An electron and a repulsive charge in a hard sphere with an electric field

In atomic units and without spin, H = ½p² + 1/r + 2z in the continuum ball r < 2, with ψ = 0 at its wall. Enclose E, the lowest level with L_z = 1. Levels are counted within that sector.

Bounds are rounded outwards (lower ones and floors down, upper ones up). Gaps come from the printed numbers.

Split off U = 2z, which is at least −4 in the ball. The rest separates, and local energies bound its first levels:
level | orbital | at least | with U = −4
1 | 2p | 3.430 | −0.570
2 | 3d | 4.961 | 0.961
3 | 4f | 6.858 | 2.858
4 | 3p | 8.619 | 4.619
5 | 5g | 9.087 | 5.087

Try f = r(2 − r)Y(1, 1), where Y(ℓ, m) are normalized spherical harmonics with Condon–Shortley signs.
  zY(1, 1) = r[(√5/5)Y(2, 1)], and ⟨r⟩ = 5/4.
With ⟨½p²⟩ = 21/8 and ⟨1/r⟩ = 7/8, E ≤ 2.625 + 0.875 ≤ 3.500, and the variance is 3.083. Temple's bound E ≥ ⟨H⟩ − variance/(ρ − ⟨H⟩) needs a floor ρ under level 2 but above ⟨H⟩, and 0.961 is too low.

To raise it, replace U by sU − 4(1 − s), so that every level rises with s. A floor ρ for one level then stays valid at larger s. There, each negative root of (H − ρ)v = μ(H − ρ)²v in a basis gives a floor ρ + 1/μ for one of the levels below (Lehmann). With 105 polynomials, and each s chosen beforehand from their Ritz values:
s | floor used | new floors, from level 1 | seconds, given the matrices
0.1 | 5.087 for level 5 | −0.178, 1.360, 3.258, 5.016 | 0.006
0.5 | 5.016 for level 4 | 1.234, 2.931, 4.853 | 0.005
1 | 4.853 for level 3 | 2.720, 4.787 | 0.006
With ρ = 4.787 as the floor for level 2, the single function f gives about 3.5000 − 3.083/1.287, so E ≥ 1.1. Four orthogonal functions, each normalized, do better:
function | row of H | row of H² | coefficient
r(2 − r)Y(1, 1) | 3.5000, 1.1547, 0, 0 | 15.333, 10.392, 2.716, 1.576 | 10
r²(2 − r)Y(2, 1) | 1.1547, 5.2500, 1.4475, 1.3645 | 10.392, 38.741, 50.659, 18.293 | −6
r²(2 − r)(r − 7/5)Y(2, 1) | 0, 1.4475, 12.9643, 0.4938 | 2.716, 50.659, 272.725, 15.646 | 1
r³(2 − r)Y(3, 1) | 0, 1.3645, 0.4938, 7.5625 | 1.576, 18.293, 15.646, 84.352 | 1
That mixture has ⟨H⟩ ≈ 388.2064/138 ≈ 2.8131, ⟨H²⟩ ≈ 1327.721/138 ≈ 9.621 and variance 1.71, so 1.94 ≤ E ≤ 2.82.

Lehmann's lower bound is Temple's for the best mixture. Here it and Ritz's upper bound use polynomials in r, x, y and z that vanish at the wall, and Δ ≈ 2.07 is the distance to level 2.
degree | functions | Lehmann from 4.787 | Ritz | gap/Δ | seconds, given the matrices
2 | 1 | 1.1 | 3.6 | 1.2 | 0.007
3 | 3 | 2.16 | 2.93 | 0.37 | 0.006
4 | 6 | 2.688 | 2.759 | 0.034 | 0.007
5 | 10 | 2.7147 | 2.7238 | 0.0044 | 0.007
6 | 15 | 2.71983 | 2.72078 | 4.6e-4 | 0.008
8 | 28 | 2.7205196 | 2.7205270 | 3.6e-6 | 0.006
10 | 45 | 2.720526347 | 2.720526382 | 1.7e-8 | 0.009
The first floor, 0.961, is below E itself.

The best function has ⟨z⟩ ≈ −0.632 (f has 0), and its largest weights are 0.6911 on Y(1, 1), 0.2756 on Y(2, 1), 0.0316 on Y(3, 1), 0.0016 on Y(4, 1) and 4.4e-5 on Y(5, 1) (uncertified).

Scaling the applied field:
factor | steps in s | level 2's floor before | after | lower | upper
0.1 | 1 | 4.561 | 4.960 | 3.42222 | 3.42223
0.3 | 1 | 3.761 | 4.952 | 3.35787 | 3.35788
0.7 | 2 | 2.161 | 4.891 | 3.05984 | 3.05985
1 | 3 | 0.961 | 4.787 | 2.72052 | 2.72053
1.3 | 4 | −0.239 | 4.622 | 2.30867 | 2.30868